Density-matrix bounds for H₂NBH⁻ as it twists about B–N, (6e, 6o)

The model geometry is planar Cs, with these bond lengths in Å: B–N 1.45; B–H1 1.28; N–H2 1.01; N–H3 1.02. Angles: H2–N–B 121°, H3–N–B 128°, H1–B–N 102°. Dihedral: H2–N–B–H1 180°. From there the two halves turn rigidly about B–N, until the dihedral H1–B–N–H2 is θ = 180°, 160°, 140°, 125°, 110°, 100° and 90°. At each point H is the Coulomb Hamiltonian of 6 electrons in the 6 natural orbitals of a singlet CASSCF/cc-pVDZ solution, with 5 inner orbitals kept full. This finite model is defined by its integrals in double precision, and its lower bounds say nothing about the continuum.

Orbitals at 180° (main atomic weights; outer means beyond the valence shells):
1: σ(B–N); N 2p 35%, B 2p 28%, N 2s 15%
2: σ(B–H1); H1 1s 45%, B 2p 36%
3: π(B–N); N 2p 85%, B 2p 14%
4: partly outer N p
5: σ*(B–H1); H1 1s 34%, B 2p 29%, B 2s 26%
6: σ*(B–N); B 2p 53%, N 2p 13%, non-valence 12%

E(θ) is H's lowest singlet eigenvalue, in millihartree (mEh) from −80.778 hartree. The correlation energy will mean its depth below the restricted Hartree–Fock solution of H that is reached from Φ, the closed-shell determinant of these orbitals with most weight in that state. How do the lower bounds hold up along this path, and do MP2 or coupled cluster fall below them?

Energy bounds are rounded outwards (lower ones down, upper ones up), and MP2, CCSD and CCSD(T) energies towards E. The bounds' gaps, and the percentages that follow, come from the printed numbers.

⟨H⟩ is linear in the one- and two-electron density matrices (the moments), so its minimum under conditions that every state obeys is a lower bound, here certified in interval arithmetic. The minimizing moments are called the optimum. With annihilators a, occupations n = a†a and their total N, ⟨B†B⟩ ≥ 0 for any linear combination B of monomials aa (D), a†a† (Q) or a†a (G). For aaa (T1) or a†aa (T2), the three-electron terms cancel in ⟨B†B + BB†⟩ ≥ 0. The moments are spin-invariant, and obey the sum rules ⟨X(N − 6)⟩ = ⟨XS_z⟩ = 0 for X = 1 or a†a.

Full CI gives the trial state Ψ, which is numerically exact, so the gaps below are the lower bounds' own slack.
θ | natural occupations | weight of Φ | correlation energy | E ≤
180° | 1.98 1.98 1.98 0.02 0.02 0.02 | 0.97 | 54.6 | −54.387
160° | 1.98 1.98 1.98 0.02 0.02 0.02 | 0.97 | 54.5 | −49.239
140° | 1.98 1.98 1.98 0.02 0.02 0.02 | 0.97 | 54.0 | −34.394
125° | 1.99 1.98 1.98 0.02 0.02 0.02 | 0.97 | 53.1 | −18.138
110° | 1.99 1.98 1.98 0.02 0.02 0.01 | 0.97 | 50.9 | 0.023
100° | 1.99 1.98 1.98 0.02 0.02 0.01 | 0.98 | 48.8 | 10.284
90° | 1.99 1.99 1.98 0.02 0.01 0.01 | 0.98 | 47.6 | 14.744

Lower bounds, with each gap as a share of the correlation energy:
θ | DQ | DQG | DQG+T1 | DQG+T1+T2
180° | −159.5 (193%) | −56.106 (3.1%) | −54.838 (0.83%) | −54.471 (0.15%)
160° | −154.1 (192%) | −50.979 (3.2%) | −49.697 (0.84%) | −49.323 (0.15%)
140° | −138.6 (193%) | −36.152 (3.3%) | −34.852 (0.85%) | −34.476 (0.15%)
125° | −120.8 (193%) | −19.860 (3.2%) | −18.579 (0.83%) | −18.217 (0.15%)
110° | −99.0 (195%) | −1.591 (3.2%) | −0.373 (0.78%) | −0.047 (0.14%)
100° | −84.9 (195%) | 8.701 (3.2%) | 9.921 (0.74%) | 10.222 (0.13%)
90° | −77.2 (193%) | 12.926 (3.8%) | 14.389 (0.75%) | 14.687 (0.12%)
mean seconds | 0.08 | 0.1 | 0.3 | 1.7

Next is the DQG optimum, uncertified. An eigenvalue is the least value of a condition's mean square over B with coefficients of norm 1 (– if above −10⁻⁵).
θ | DQG gap | largest difference from Ψ's occupations | T1 eigenvalue | T2 eigenvalue | gap closed by T1
180° | 1.719 | 0.0018 | −0.0018 | −0.0026 | 74%
160° | 1.740 | 0.0018 | −0.0019 | −0.0028 | 74%
140° | 1.758 | 0.0018 | −0.0020 | −0.0030 | 74%
125° | 1.722 | 0.0018 | −0.0022 | −0.0032 | 74%
110° | 1.614 | 0.0016 | −0.0022 | −0.0033 | 75%
100° | 1.583 | 0.0013 | −0.0019 | −0.0029 | 77%
90° | 1.818 | 0.0013 | −0.0020 | −0.0029 | 80%

At 180°, Ψ has the leading weights |222000⟩ 0.971, |220200⟩ 0.0075, |202020⟩ 0.0042 (digits are occupations of that point's natural orbitals, in order). The DQG optimum violates T1, for example on orbitals 1 [σ(B–N)], 3 [π(B–N)] and 4 [partly outer N p]. For B = a₄↑a₃↑a₁↑ (braces are anticommutators), {B†, B} = n₁↑n₃↑n₄↑ + (1−n₁↑)(1−n₃↑)(1−n₄↑) = 1 − n₁↑ − n₃↑ − n₄↑ + n₁↑n₃↑ + n₁↑n₄↑ + n₃↑n₄↑ has the mean 0.0001 in Ψ, but −0.0005 in that optimum. Alone, this inequality gives E ≥ −56.079, closing 1.6% of the gap.

That optimum also violates T2, for example on orbitals 2 [σ(B–H1)], 3 [π(B–N)], 4 [partly outer N p], 5 [σ*(B–H1)] and 6 [σ*(B–N)]. Take B₁ = a†₄↓a₆↑a₅↑, B₂ = a†₃↓a₆↑a₂↑ and B₃ = a†₃↓a₅↑a₂↑.
rounded mean of | Ψ | DQG
{B₁†, B₁} = (1−n₄↓)n₅↑n₆↑ + n₄↓(1−n₅↑)(1−n₆↑) = n₄↓ − n₄↓n₅↑ − n₄↓n₆↑ + n₅↑n₆↑ | 0.0088 | 0.0090
{B₂†, B₂} = n₂↑(1−n₃↓)n₆↑ + (1−n₂↑)n₃↓(1−n₆↑) | 0.0075 | 0.0059
{B₃†, B₃} = n₂↑(1−n₃↓)n₅↑ + (1−n₂↑)n₃↓(1−n₅↑) | 0.0034 | 0.0029
{B₁†, B₂} = [n₆↑ + (1−n₆↑)]a†₃↓a†₅↑a₄↓a₂↑ = a†₃↓a†₅↑a₄↓a₂↑ | 0.0015 | 0.0022
{B₁†, B₃} = −[n₅↑ + (1−n₅↑)]a†₃↓a†₆↑a₄↓a₂↑ = −a†₃↓a†₆↑a₄↓a₂↑ | 0.0025 | 0.0027
{B₂†, B₃} = [n₂↑(1−n₃↓) − (1−n₂↑)n₃↓]a†₆↑a₅↑ = (n₂↑ − n₃↓)a†₆↑a₅↑ | −0.0033 | −0.0036
For B = B₁ − B₂ − 2B₃, the last column gives ⟨B†B + BB†⟩ = 0.0090 + 0.0059 + 4×0.0029 − 2×0.0022 − 4×0.0027 − 4×0.0036 = −0.0031, against 0.0037 in Ψ. Alone, this 3×3 block gives E ≥ −56.081, closing 1.5% of the gap.

At 90°, where the DQG gap is largest in mEh, Ψ has the leading weights |222000⟩ 0.977, |220200⟩ 0.0052, |211101⟩ 0.0017. The DQG optimum violates T1, for example on orbitals 1, 2 [σ(B–N)], 3 [σ(B–H1)], 4 [σ*(B–H1)] and 5 [σ*(B–N)]. Take B₁ = a₅↑a₃↑a₂↑ and B₂ = a₄↑a₃↑a₁↑.
rounded mean of | Ψ | DQG
{B₁†, B₁} = n₂↑n₃↑n₅↑ + (1−n₂↑)(1−n₃↑)(1−n₅↑) = 1 − n₂↑ − n₃↑ − n₅↑ + n₂↑n₃↑ + n₂↑n₅↑ + n₃↑n₅↑ | 0.0032 | 0.0028
{B₂†, B₂} = n₁↑n₃↑n₄↑ + (1−n₁↑)(1−n₃↑)(1−n₄↑) | 0.0011 | 0.0003
{B₁†, B₂} = [n₃↑ + (1−n₃↑)]a†₂↑a†₅↑a₄↑a₁↑ = a†₂↑a†₅↑a₄↑a₁↑ | 0.0013 | 0.0016
In the last column the cross term's size exceeds the Cauchy–Schwarz limit √(0.0028×0.0003) = 0.0009. For B = B₁ − 2B₂, ⟨B†B + BB†⟩ = 0.0028 + 4×0.0003 − 4×0.0016 = −0.0024, against 0.0024 in Ψ. Alone, this 2×2 block gives E ≥ 12.963, closing 2.0% of the gap.

That optimum also violates T2, for example on orbitals 1, 2 [σ(B–N)], 3 [σ(B–H1)] and 5 [σ*(B–N)]. Take B₁ = a†₁↓a₅↑a₃↑, B₂ = a†₁↓a₅↑a₂↑ and B₃ = a†₁↓a₅↑a₁↑.
rounded mean of | Ψ | DQG
{B₁†, B₁} = (1−n₁↓)n₃↑n₅↑ + n₁↓(1−n₃↑)(1−n₅↑) = n₁↓ − n₁↓n₃↑ − n₁↓n₅↑ + n₃↑n₅↑ | 0.00993 | 0.00926
{B₂†, B₂} = (1−n₁↓)n₂↑n₅↑ + n₁↓(1−n₂↑)(1−n₅↑) | 0.00539 | 0.00448
{B₃†, B₃} = n₁↑(1−n₁↓)n₅↑ + (1−n₁↑)n₁↓(1−n₅↑) | 0.00255 | 0.00155
{B₁†, B₂} = [(1−n₁↓)n₅↑ − n₁↓(1−n₅↑)]a†₃↑a₂↑ = −(n₁↓ − n₅↑)a†₃↑a₂↑ | 0.00089 | 0.00133
{B₁†, B₃} = [(1−n₁↓)n₅↑ − n₁↓(1−n₅↑)]a†₃↑a₁↑ = −(n₁↓ − n₅↑)a†₃↑a₁↑ | 0.00232 | 0.00184
{B₂†, B₃} = [(1−n₁↓)n₅↑ − n₁↓(1−n₅↑)]a†₂↑a₁↑ = −(n₁↓ − n₅↑)a†₂↑a₁↑ | −0.00257 | −0.00217
For B = B₁ − 2B₂ − 3B₃, the last column gives ⟨B†B + BB†⟩ = 0.00926 + 4×0.00448 + 9×0.00155 − 4×0.00133 − 6×0.00184 − 12×0.00217 = −0.00127, against 0.00612 in Ψ. Alone, this 3×3 block gives E ≥ 12.929, closing 0.2% of the gap.

MP2, CCSD (iterated from the CISD amplitudes) and CCSD(T) are floating-point values for the same H, on the restricted Hartree–Fock solution that Φ relaxes to.
θ | HOMO–LUMO gap (hartree) | MP2 | CCSD | CCSD(T)
180° | 1.04 | −41.8 | −54.276 | −54.323
160° | 1.01 | −36.6 | −49.129 | −49.176
140° | 0.98 | −21.7 | −34.287 | −34.333
125° | 0.97 | −5.6 | −18.039 | −18.082
110° | 0.99 | 12.1 | 0.108 | 0.071
100° | 1.01 | 21.8 | 10.363 | 10.327
90° | 1.03 | 26.1 | 14.831 | 14.786
All the values shown lie above the upper bounds, and so above E.

One point's lower bound and another's upper bound enclose E(90°) − E(180°), which the trial energies put at 69.131.
conditions | at least | at most | width over that
DQG | 12.926 − (−54.387) = 67.313 | 14.744 − (−56.106) = 70.85 | 5.1%
DQG+T1 | 14.389 − (−54.387) = 68.776 | 14.744 − (−54.838) = 69.582 | 1.2%
DQG+T1+T2 | 14.687 − (−54.387) = 69.074 | 14.744 − (−54.471) = 69.215 | 0.20%
DQG proves that 180° is the lowest of these points in this orbital space, whereas DQ cannot rule out 160°, 140°, 125°, 110°, 100° or 90°.